Ising model on the star lattice, with J₁, J₂, J₄, J₅, J₆ and h

The infinite star lattice has sites (0,−5), (−5,0), (5,0), (3,1), (1,3), (0,5), repeated with periods (4,4) and (−4,8), with metric R² = x² + xy + y². Each site has a spin σ = ±1, and H = Σ J σᵢσⱼ − Σ h σᵢ, counting each pair once, with couplings labelled by symmetry class.

class | R² | example | pairs per site
1 | 3 | (5,0) to (3,1) | 1
2 | 4 | (3,1) to (1,3) | 1/2
4 | 25 | (5,0) to (0,5) | 1
5 | 27 | (7,0) to (1,3) | 1
6 | 28 | (5,0) to (−1,4) | 1

Bound the ground-state energy per site, E₀, for (J₁, J₂, J₄, J₅, J₆, h) = (10, 3, 4, 4, −1, 1), (5, 2, 1, 1, 1, 16), (10, −6, 1, −1, 4, 6), (5, 1, −1, −1, 1, 10), (20, 9, 3, −7, 2, 8) and (10, 9, −4, 2, 4, 37).

With spatial averages M = ⟨σ⟩ and C = ⟨σᵢσⱼ⟩, the energy per site is E = J₁C₁ + (1/2)J₂C₂ + J₄C₄ + J₅C₅ + J₆C₆ − hM. An inequality that holds in every state of a small cluster can be averaged over all the cluster's symmetry images. That makes it a linear constraint on these moments in any configuration, periodic or not. Below, a, b, c, … are the values on a cluster's sites, in order, and brackets give the classes of their pairs. Each step adds a constraint that the last optimum violates, and minimizes E again. The steps were picked from a wider search, with the final certificate known.

For (10, 3, 4, 4, −1, 1), E = −M + 10C₁ + (3/2)C₂ + 4C₄ + 4C₅ − C₆. Term by term, E ≥ −43/2 at the moments (M, C₁, C₂, C₄, C₅, C₆) = (1, −1, −1, −1, −1, 1).
On the pair a (3,1), b (1,3) [in class 2], L₁ = ⟨(1−a)(1−b)⟩ = 1 − 2M + C₂ ≥ 0. It was −2 at the last optimum; now linear programming gives E ≥ −41/2 at (0, −1, −1, −1, −1, 1).
On the equilateral triangle a (4,−1), b (5,0), c (3,1) [all pairs in class 1], ⟨(a+b+c)²⟩ = 3 + 6C₁ ≥ 1, as the sum is odd, so L₂ = 1 + 3C₁ ≥ 0. It was −2; now E ≥ −83/6 at (0, −1/3, −1, −1, −1, 1).
On (4,−3), (7,0), (1,3) [all pairs in class 5], (a+b+c)² ≥ 1 gives L₃ = 1 + 3C₅ ≥ 0. It was −2; now E ≥ −67/6 at (0, −1/3, −1, −1, −1/3, 1).
On (4,−1), (5,0), (0,5) [ab in class 1; bc in 4; ac in 6], (b+c−a)² ≥ 1 gives L₄ = 1 − C₁ + C₄ − C₆ ≥ 0. It was −2/3; now E ≥ −21/2 at (0, −1/3, −1, −1, −1/3, 1/3).
The certificate is E + 21/2 = (1/2)L₁ + (11/3)L₂ + (4/3)L₃ + L₄ + (1 + C₂) + 3(1 + C₄), in which no term is negative. From above, a search of periodic cells suggests σ = −1 only at (3,−4), (−1,−3), (4,−1), (7,0), (−4,1), (1,3), (−3,4), (0,5), (5,7), with periods (12,0), (0,12) (18-site cell). Per cell 12 of 18, 9 of 9, 18 of 18, 12 of 18 and 6 of 18 pairs are antiparallel, which matches the optimum, so E₀ = −21/2.
Relative to the ordering energy (a uniformly random configuration’s energy minus this one’s), 21/2, the gap went 105%, 95%, 32%, 6.3%, 0, and dropping one constraint reopens it to 9.5% (L₁), 70% (L₂), 25% (L₃) or 6.3% (L₄). For general couplings the multipliers are h/2 on L₁, (J₁ − J₆)/3 on L₂, J₅/3 on L₃, −J₆ on L₄, (J₂ − h)/2 on (1 + C₂) and J₄ + J₆ on (1 + C₄). Varying J₄ alone, the proof holds for J₄ ≥ 1.

For (5, 2, 1, 1, 1, 16), E = −16M + 5C₁ + C₂ + C₄ + C₅ + C₆. With L₁ to L₄, E ≥ −19 at (1, −1/3, 1, −1, −1/3, −1).
On (5,0), (3,1) [in class 1], L₅ = ⟨(1−a)(1−b)⟩ = 1 − 2M + C₁ ≥ 0. It was −4/3; now E ≥ −37/3 at (1, 1, 1, −1, −1/3, −1).
On (5,0), (−1,4) [in class 6], L₆ = ⟨(1−a)(1−b)⟩ = 1 − 2M + C₆ ≥ 0. It was −2; now E ≥ −28/3 at (1/2, 0, 0, −1, −1/3, 0).
On (7,0), (1,3) [in class 5], L₇ = ⟨(1−a)(1−b)⟩ = 1 − 2M + C₅ ≥ 0. It was −1/3; now E ≥ −9 at (1/2, 0, 0, −1, 0, 0).
On (5,0), (0,5) [in class 4], L₈ = ⟨(1−a)(1−b)⟩ = 1 − 2M + C₄ ≥ 0. It was −1; now E ≥ −25/3 at (1/3, −1/3, −1/3, −1/3, −1/3, −1/3).
On the rectangle a (4,−1), b (5,0), c (−1,4), d (0,5) [ab, cd in 1; ac, bd in 4; ad, bc in 6], ⟨(a+b+c+d−1)²⟩ = 5 − 8M + 4C₁ + 4C₄ + 4C₆ ≥ 1, so L₉ = 1 − 2M + C₁ + C₄ + C₆ ≥ 0. It was −2/3; now E ≥ −8 at (1/2, 0, 0, 0, 0, 0).
The certificate is E + 8 = L₁ + (9/2)L₅ + (1/2)L₆ + L₇ + (1/2)L₈ + (1/2)L₉. Take σ = −1 only at (3,−4), (−1,−3), (4,−1), (−4,1), (1,3), (−3,4), with periods (8,8), (−8,16) (24-site cell). Per cell 12 of 24, 6 of 12, 12 of 24, 12 of 24 and 12 of 24 pairs are antiparallel, which matches the optimum, so E₀ = −8.
Relative to the ordering energy, 8, the gap went 138%, 54%, 17%, 13%, 4.2%, 0, and dropping one constraint reopens it to 13% (L₁), 71% (L₅), 13% (L₆), 4.2% (L₇), 4.2% (L₈) or 4.2% (L₉). The simpler choice of σ = −1 only where y ≡ 1 mod 4 (6-site cell) has moments (1/3, −1/3, −1/3, 1/3, −1/3, −1/3), so the certificate's nonzero term is L₈ = 2/3, and it lies (1/2)·(2/3) = 1/3 above the lower bound.

For (10, −6, 1, −1, 4, 6), E = −6M + 10C₁ − 3C₂ + C₄ − C₅ + 4C₆. With L₁ to L₉, E ≥ −11 at (0, −1/3, 1, 1/3, 1, −1).
On a (5,0), b (7,0), c (1,3), d (3,1) [da in 1; ab, cd in 2; bc in 5], one of a = b, b = c, c = d, d ≠ a must fail. Their failure rates obey 2(1 − C₂)/2 + (1 − C₅)/2 + (1 + C₁)/2 ≥ 1, or L₁₀ = 2 + C₁ − 2C₂ − C₅ ≥ 0. It was −4/3; now E ≥ −29/3 at (0, −1/3, 1, 1/3, −1/3, −1).
On the parallelogram a (3,1), b (1,3), c (−1,4), d (5,0) [bc, da in 1; ab in 2; cd in 6], one of a = b, b ≠ c, c ≠ d, d ≠ a must fail. Their failure rates obey (1 − C₂)/2 + 2(1 + C₁)/2 + (1 + C₆)/2 ≥ 1, or L₁₁ = 2 + 2C₁ − C₂ + C₆ ≥ 0. It was −2/3; now E ≥ −9 at (1/3, −1/3, 1, 1/3, −1/3, −1/3).
The certificate is E + 9 = 2L₂ + 2L₆ + L₉ + L₁₀ + L₁₁. Take σ = −1 only at (1,−4), (3,−4), (−1,−3), (−3,−1), (3,1), (8,1), (1,3), (−3,4), (0,5), (0,7), with periods (8,8), (−8,16) (24-site cell). Per cell 16 of 24, 2 of 12, 8 of 24, 8 of 24 and 20 of 24 pairs are antiparallel, and the moments are (1/6, −1/3, 2/3, 1/3, 1/3, −2/3), so E₀ = −9.
Relative to the ordering energy, 9, the gap went 22%, 7.4%, 0, and dropping one constraint reopens it to 22% (L₂), 15% (L₆), 15% (L₉), 15% (L₁₀) or 7.4% (L₁₁). The simpler choice of σ = −1 only where x ≡ 0, 5, 7 mod 12 (18-site cell) has moments (1/3, −1/3, 1, 1, −1/3, −1/3), so the certificate's nonzero term is L₉ = 2/3, and it lies 2/3 above the lower bound.

For (5, 1, −1, −1, 1, 10), E = −10M + 5C₁ + (1/2)C₂ − C₄ − C₅ + C₆. With L₁ to L₁₁, E ≥ −15/2 at (1/3, −1/3, −1/3, 1, 1, −1/3).
On a (4,−1), b (5,0), c (3,1), d (1,3), e (0,5), add these lines, whose means follow the arrows:
  −(a + b + c + d) → −4M
  2bc + ab + ac + de → 5C₁
  cd → C₂
  −2be → −2C₄
  ad − ce → 0, in a further class 3, with R² = 13
Over 2⁵ states the least sum is −4, so L₁₂ = 4 − 4M + 5C₁ + C₂ − 2C₄ ≥ 0. It was −4/3; now E ≥ −7 at (1/2, 0, 0, 1, 1, 0).
The certificate is E + 7 = (1/8)L₁ + (25/8)L₅ + L₆ + (3/8)L₁₂ + (1/4)(1 − C₄) + (1 − C₅). Take σ = −1 only at (−1,−3), (4,−3), (7,0), (−4,3), (1,3), (1,8), with periods (8,8), (−8,16) (24-site cell). Per cell 12 of 24, 6 of 12, 0 of 24, 0 of 24 and 12 of 24 pairs are antiparallel, which matches the optimum, so E₀ = −7.
Relative to the ordering energy, 7, the gap went 7.1%, 0, and dropping one constraint reopens it to 2.4% (L₁), 24% (L₅), 14% (L₆) or 7.1% (L₁₂). As M = 1/2 − (1/8)L₁ − (5/8)L₅ + (1/8)L₁₂ − (1/4)(1 − C₄), any configuration within ε of E₀ has 1/2 − ε ≤ M ≤ 1/2 + (1/3)ε.

For (20, 9, 3, −7, 2, 8), E = −8M + 20C₁ + (9/2)C₂ + 3C₄ − 7C₅ + 2C₆. With L₁ to L₁₂, E ≥ −41/2 at (0, −1/3, −1, −1, 1, 1/3).
On a (7,0), b (1,3), c (3,1), d (5,0) [cd in 1; bc, da in 2; ab in 5], one of a = b, b ≠ c, c ≠ d, d ≠ a must fail. Their failure rates obey (1 − C₅)/2 + 2(1 + C₂)/2 + (1 + C₁)/2 ≥ 1, or L₁₃ = 2 + C₁ + 2C₂ − C₅ ≥ 0. It was −4/3; now E ≥ −109/6 at (1/3, −1/3, −1/3, −1/3, 1, 1/3).
On a (4,−3), b (5,0), c (7,0), d (1,3), e (−1,4), f (0,5) [de, df, ef in 1; bc in 2; ab, bd in 3; bf in 4; ac, ad, cd in 5; be in 6; ae, cf in a further class 7, with R² = 39; af, ce in a further class 8, with R² = 48], ⟨(b+c+d+e+f−a−1)²⟩ = 7 − 8M + 6C₁ + 2C₂ + 2C₄ − 2C₅ + 2C₆ ≥ 1, so L₁₄ = 3 − 4M + 3C₁ + C₂ + C₄ − C₅ + C₆ ≥ 0. It was −2/3; now E ≥ −35/2 at (0, −1/3, −1/3, −1, 1, 1/3).
On (7,0), (3,1), (1,3) [bc in 2; ab in 3; ac in 5], (b+c−a)² ≥ 1 gives 1 + C₂ − C₅ − C₃ ≥ 0. On a (4,−1), b (5,0), c (3,1), d (1,3), e (−1,4), f (0,5) [ab, ac, bc, de, df, ef in 1; cd in 2; ad, bd, ce, cf in 3; ae, bf in 4; af, be in 6], ⟨(a+b+c+d+e+f−1)²⟩ = 7 − 12M + 12C₁ + 2C₂ + 4C₄ + 4C₆ + 8C₃ ≥ 1, so 3 − 6M + 6C₁ + C₂ + 2C₄ + 2C₆ + 4C₃ ≥ 0. Adding these two with weights 4 and 1 cancels C₃ and leaves L₁₅ = 7 − 6M + 6C₁ + 5C₂ + 2C₄ − 4C₅ + 2C₆ ≥ 0. It was −2; now E ≥ −63/4 at (1/4, −1/3, 1/6, −1/2, 1, 1/3).
On (7,0), (3,1), (1,3) [bc in 2; ab in 3; ac in 5], (b+c−a)² ≥ 1 gives 1 + C₂ − C₅ − C₃ ≥ 0. On (7,0), (1,3), (0,5) [bc in 1; ab in 5; ac in 7], (b+c−a)² ≥ 1 gives 1 + C₁ − C₅ − C₇ ≥ 0. On (−4,1), (3,1), (−1,4) [bc in 3; ac in 5; ab in a further class 9, with R² = 49], (b+c−a)² ≥ 1 gives 1 − C₅ + C₃ − C₉ ≥ 0. On a (1,−4), b (3,−4), c (−4,1), d (3,1), e (−4,3), f (1,3) [ab, ce, df in 2; ac, bd, ef in 4; ad, ae, bc, bf, cf, de in 7; af, be, cd in 9], ⟨(a+b+c+d+e+f−1)²⟩ = 7 − 12M + 6C₂ + 6C₄ + 12C₇ + 6C₉ ≥ 1, so 1 − 2M + C₂ + C₄ + 2C₇ + C₉ ≥ 0. Adding these four with weights 1, 2, 1 and 1 cancels C₃, C₇ and C₉ and leaves L₁₆ = 5 − 2M + 2C₁ + 2C₂ + C₄ − 4C₅ ≥ 0. It was −1/3; now E ≥ −185/12 at (1/4, −1/3, 1/6, −1/6, 1, 0).
The certificate is E + 185/12 = (53/12)L₂ + (5/8)L₉ + (5/8)L₁₄ + (3/8)L₁₅ + L₁₆ + (7/8)(1 − C₅). Take σ = −1 only at (1,−9), (−5,−7), (−9,−4), (1,−4), (−8,−3), (4,−3), (−8,−1), (4,−1), (−5,0), (5,0), (7,0), (1,3), (8,3), (−5,5), (−1,9), (4,9), (5,12), (1,15), with periods (12,−12), (16,16) (48-site cell). Per cell 32 of 48, 10 of 24, 28 of 48, 0 of 48 and 24 of 48 pairs are antiparallel, which matches the optimum, so E₀ = −185/12.
Relative to the ordering energy, 185/12, the gap went 33%, 18%, 14%, 2.2%, 0, and dropping one constraint reopens it to 54% (L₂), 2.7% (L₉), 0.54% (L₁₄), 4.9% (L₁₅) or 2.2% (L₁₆). For general couplings the multipliers are (4J₁ − J₂ + 2J₄ − 3h)/12 on L₂, (10J₄ + 4J₆ − J₂ − 3h)/8 on L₉, (5h − J₂ − 6J₄ − 4J₆)/8 on L₁₄, (J₂ − 2J₄ + 4J₆ − h)/8 on L₁₅, J₄ − J₆ on L₁₆ and (20J₆ − 3J₂ − 18J₄ − 8J₅ − h)/8 on (1 − C₅). Varying h alone, the proof holds for 7 ≤ h ≤ 29/3. Above 29/3 the structure is beaten by σ = −1 only where y ≡ 0 mod 3 (18-site cell), with moments (1/3, −1/3, 1/9, 1/9, 1, 1/9).

For (10, 9, −4, 2, 4, 37), E = −37M + 10C₁ + (9/2)C₂ − 4C₄ + 2C₅ + 4C₆. With L₁ to L₁₆, E ≥ −45/2 at (1/2, 0, 0, 1, 0, 0).
On a cluster of 13 sites, optimized weights (not listed), checked on all 2¹³ states, give L₁₇ = 89 − 118M + 35C₁ + 24C₂ − 42C₄ + 12C₅ + 16C₆ ≥ 0. It was −12; now E ≥ −303/14 at (5/7, 3/7, 3/7, 1, 3/7, 3/7).
The certificate is E + 303/14 = (39/14)L₁ + (15/2)L₅ + (20/7)L₆ + (8/7)L₇ + (1/14)L₁₇ + (1 − C₄). Take σ = −1 only at (7,−7), (−8,−3), (−4,3), (1,3), (11,4), (1,8), with periods (20,−4), (4,16) (42-site cell). Per cell 12 of 42, 6 of 21, 0 of 42, 12 of 42 and 12 of 42 pairs are antiparallel, which matches the optimum, so E₀ = −303/14.
Relative to the ordering energy, 303/14, the gap went 4.0%, 0, and dropping one constraint reopens it to 11% (L₁), 20% (L₅), 17% (L₆), 7.0% (L₇) or 4.0% (L₁₇). As M = 5/7 − (3/7)L₁ − (5/8)L₅ − (2/7)L₆ − (3/14)L₇ + (1/56)L₁₇ − (3/4)(1 − C₄), any configuration within ε of E₀ has 5/7 − (3/4)ε ≤ M ≤ 5/7 + (1/4)ε.

The searches whose results were kept took 2 s.